Driven two-mode Jaynes–Cummings model: bounds on ⟨σz⟩

A doublet (σz = ±1, σ₊ = σ₋† = |↑⟩⟨↓|) couples to untruncated oscillators a and b. In units of a's quantum,
H = a†a + 0.5b†b + σz + 0.3(abσ₊ + a†b†σ₋) + 1.5(σ₊ + σ₋).
Enclose ⟨σz⟩ in the lowest of the states that H connects to |0,0,↓⟩ (no quanta in a, none in b).

Bounds are rounded outwards (lower ones down, upper ones up), and pivots are rounded down. Widths come from the printed numbers.

abσ₊ annihilates |0,0,↓⟩, and σ₊ and a†b†σ₋ alternately generate |0,0,↓⟩, |0,0,↑⟩, |1,1,↓⟩, |1,1,↑⟩, |2,2,↓⟩, …. In this chain d(n) = ⟨n|H|n⟩ and β(n) = ⟨n−1|H|n⟩², counting sites from 0.
|j,j,↓⟩: d(2j) = j + 0.5j − 1 = 1.5j − 1, β(2j) = 0.09j².
|j,j,↑⟩: d(2j+1) = j + 0.5j + 1 = 1.5j + 1, β(2j+1) = 2.25.
Thus d = −1, 1, 0.5, 2.5, 2, 4, 3.5, 5.5, … and β = 0, 2.25, 0.09, 2.25, 0.36, 2.25, 0.81, 2.25, ….

The lowest state is a trial state for H + εσz, whose lowest level therefore obeys E(ε) ≤ E(0) + ε⟨σz⟩. So E(0) is needed from above, and E(±ε) from below. The state ψ = (100, −54, 9, −3) has Σψ² = 13006 and Σdψ² = −10000 + 2916 + 40.5 + 22.5 = −7021, and the links subtract 2(5400√2.25 + 486√0.09 + 27√2.25) ≥ 16572.6, so ⟨H⟩ ≤ (−7021 − 16572.6)/13006 ≤ −1.814. Its own value of σz, (−10000 + 2916 − 81 + 9)/13006 ≈ −0.550, is no bound.

For ε = 0.05, d(2j) = 1.5j − 1.05 and d(2j+1) = 1.5j + 1.05. For any weight q > 0, a link can lower the energy by at most qψ(n)² + (β/q)ψ(n−1)², by a completed square. So H ≥ diag R, with R(n) = d(n) − q(n) − β(n+1)/q(n+1) and q(0) = 0. The weights q(2j) = 1.25j and q(2j+1) = 4 give
R(2j) = 1.5j − 1.05 − 1.25j − 0.5625 = 0.25j − 1.6125,
R(2j+1) = 1.5j + 1.05 − 4 − 0.072(j+1) = 1.428j − 3.022.
Beyond site 3, R(n) ≥ R(4) = −1.1125 ≥ x = −1.8421, so there the pivots of H − x, eliminated inwards by p(n) = d(n) − x − β(n+1)/p(n+1), are at least q(n). From q(4) = 2.5, rounding down:
p(3): 4.3921 − 0.36/2.5 → 4.2481
p(2): 2.2921 − 2.25/4.2481 → 1.7624
p(1): 2.8921 − 0.09/1.7624 → 2.841
p(0): 0.7921 − 2.25/2.841 → 0.0001
All are positive, so E(0.05) ≥ −1.8421.

For ε = −0.05, d(2j) = 1.5j − 0.95 and d(2j+1) = 1.5j + 0.95. The same q gives R(2j) = 0.25j − 1.5125 and R(2j+1) = 1.428j − 3.122. Beyond site 3, R(n) ≥ R(4) = −1.0125 ≥ x = −1.7875, and from q(4) = 2.5:
p(3): 4.2375 − 0.36/2.5 → 4.0935
p(2): 2.3375 − 2.25/4.0935 → 1.7878
p(1): 2.7375 − 0.09/1.7878 → 2.6871
p(0): 0.8375 − 2.25/2.6871 → 0.0001
So E(−0.05) ≥ −1.7875.

Hence ⟨σz⟩ ≥ (−1.8421 + 1.814)/0.05 = −0.562 and ⟨σz⟩ ≤ (−1.814 + 1.7875)/0.05 = −0.53. With more digits in the energies:
last site kept | ε | lower | upper | width/range of σz
1 | ±0.1 | −0.73 | −0.35 | 0.19
1 | ±0.01 | −2.18 | 1.09 | 1.6
1 | ±0.001 | −16.9 | 15.8 | 16
3 | ±0.1 | −0.567 | −0.525 | 0.021
3 | ±0.01 | −0.560 | −0.533 | 0.014
3 | ±0.001 | −0.67 | −0.43 | 0.12
7 | ±0.1 | −0.566 | −0.526 | 0.020
7 | ±0.01 | −0.5485 | −0.5445 | 0.0020
7 | ±0.001 | −0.54675 | −0.54635 | 2.0e-4

The curvature −E″(0) ≈ 0.39 adds about 0.39|ε| to the width at small ε, while errors in the energies are divided by |ε|. From the row with last site 7 and ε = ±0.001, −0.54675 ≤ ⟨σz⟩ ≤ −0.54635.